Degenerate orbitals and ferromagnetism on a graph of nine sites and 15 bonds

N electrons have the one-particle Hamiltonian T for each spin, and a repulsion U > 0 on every site. Find the lowest eigenvalue E₀ and all ground states for
  (a) T = (c₁†c₂ + 2c₁†c₃ + 2c₁†c₄ + c₂†c₃ + 2c₂†c₅ + 4c₃†c₄ + 2c₃†c₅ + c₄†c₆ + c₄†c₇ + c₅†c₈ + 2c₅†c₉ + c₆†c₇ + 2c₆†c₈ + c₇†c₉ + 2c₈†c₉ + h.c.) − 3c₁†c₁ − 3c₂†c₂ − 3c₆†c₆ − 3c₇†c₇; N = 2
  (b) T = (c₁†c₂ + c₁†c₃ + c₁†c₄ + c₂†c₃ + c₂†c₅ + c₃†c₄ + c₃†c₅ + c₄†c₆ − c₄†c₇ + c₅†c₈ − c₅†c₉ − c₆†c₇ + c₆†c₈ − c₇†c₉ − c₈†c₉ + h.c.); N = 2
  (c) T = (2c₁†c₂ + c₁†c₃ + c₁†c₄ + 2c₂†c₃ + 2c₂†c₅ + c₃†c₄ + c₃†c₅ + c₄†c₆ + c₄†c₇ + 2c₅†c₈ + 4c₅†c₉ + c₆†c₇ + 2c₆†c₈ + c₇†c₉ + 2c₈†c₉ + h.c.) − 3c₃†c₃ − 3c₄†c₄ − 3c₆†c₆ − 3c₇†c₇; N = 2
  (d) T = (−c₁†c₂ − c₁†c₃ + c₁†c₄ + c₂†c₃ + c₂†c₅ − c₃†c₄ + c₃†c₅ − c₄†c₆ + c₄†c₇ + c₅†c₈ + c₅†c₉ − c₆†c₇ + c₆†c₈ − c₇†c₉ + c₈†c₉ + h.c.); N = 2

(a) With b = c₁ + c₂, c₁ + 2c₃ + 2c₄, c₂ + c₃ + 2c₅, c₄ + c₆ + c₇, c₅ + c₈ + 2c₉, c₆ + 2c₈, c₇ + c₉, Σ b†b has T's hoppings and the diagonal (2, 2, 5, 5, 5, 2, 2, 5, 5). So T = Σ b†b − 5Σ c†c, and as the squares and the repulsion are nonnegative, E₀ ≥ −5N = −10. Equality requires that no site is doubly occupied, and that all electrons are in orbitals that every b annihilates. These are spanned by
  φ₁ = (−8, 8, −2, 6, −3, −6, 0, 3, 0)
  φ₂ = (−10, 10, 2, 3, −6, 0, −3, 0, 3)
Filling each with spin up reaches the bound. Sites 8 and 9 belong to one orbital each, so in a ground state each orbital has just one electron. Where two orbitals overlap, avoiding double occupancy then makes their spins symmetric (Mielke and Tasaki). Some of the overlaps link φ₁ and φ₂ at site 1, so the ground states are one multiplet of spin 1, at E₀ = −10.

(b) With b = c₁ + c₂, c₁ + c₃ + c₄, c₂ + c₃ + c₅, c₄ + c₆ − c₇, c₅ + c₈ − c₉, c₆ + c₈, c₇ − c₉, Σ b†b has T's hoppings and the diagonal (2, 2, 2, 2, 2, 2, 2, 2, 2). So T = Σ b†b − 2Σ c†c, and E₀ ≥ −2N = −4. The null orbitals are
  φ₁ = (−1, 1, 0, 1, −1, −1, 0, 1, 0)
  φ₂ = (0, 0, −1, 1, 1, 0, 1, 0, 1)
Sites 8 and 9 belong to one orbital each. Some of the overlaps link φ₁ and φ₂ at site 4, so the ground states are one multiplet of spin 1, at E₀ = −4.

(c) With b = 2c₁ + c₂, c₁ + c₃ + c₄, 2c₂ + c₃ + c₅, c₄ + c₆ + c₇, 2c₅ + c₈ + 2c₉, c₆ + 2c₈, c₇ + c₉, Σ b†b has T's hoppings and the diagonal (5, 5, 2, 2, 5, 2, 2, 5, 5). So T = Σ b†b − 5Σ c†c, and E₀ ≥ −5N = −10. The null orbitals are
  φ₁ = (−1, 2, −3, 4, −1, −4, 0, 2, 0)
  φ₂ = (−2, 4, −3, 5, −5, 0, −5, 0, 5)
Sites 8 and 9 belong to one orbital each. Some of the overlaps link φ₁ and φ₂ at site 1, so the ground states are one multiplet of spin 1, at E₀ = −10.

(d) With b = c₁ − c₂, c₁ − c₃ + c₄, c₂ + c₃ + c₅, c₄ − c₆ + c₇, c₅ + c₈ + c₉, c₆ + c₈, c₇ − c₉, Σ b†b has T's hoppings and the diagonal (2, 2, 2, 2, 2, 2, 2, 2, 2). So T = Σ b†b − 2Σ c†c, and E₀ ≥ −2N = −4. The null orbitals are
  φ₁ = (1, 1, 0, −1, −1, −1, 0, 1, 0)
  φ₂ = (1, 1, 0, −1, −1, 0, 1, 0, 1)
Sites 8 and 9 belong to one orbital each. Some of the overlaps link φ₁ and φ₂ at site 1, so the ground states are one multiplet of spin 1, at E₀ = −4.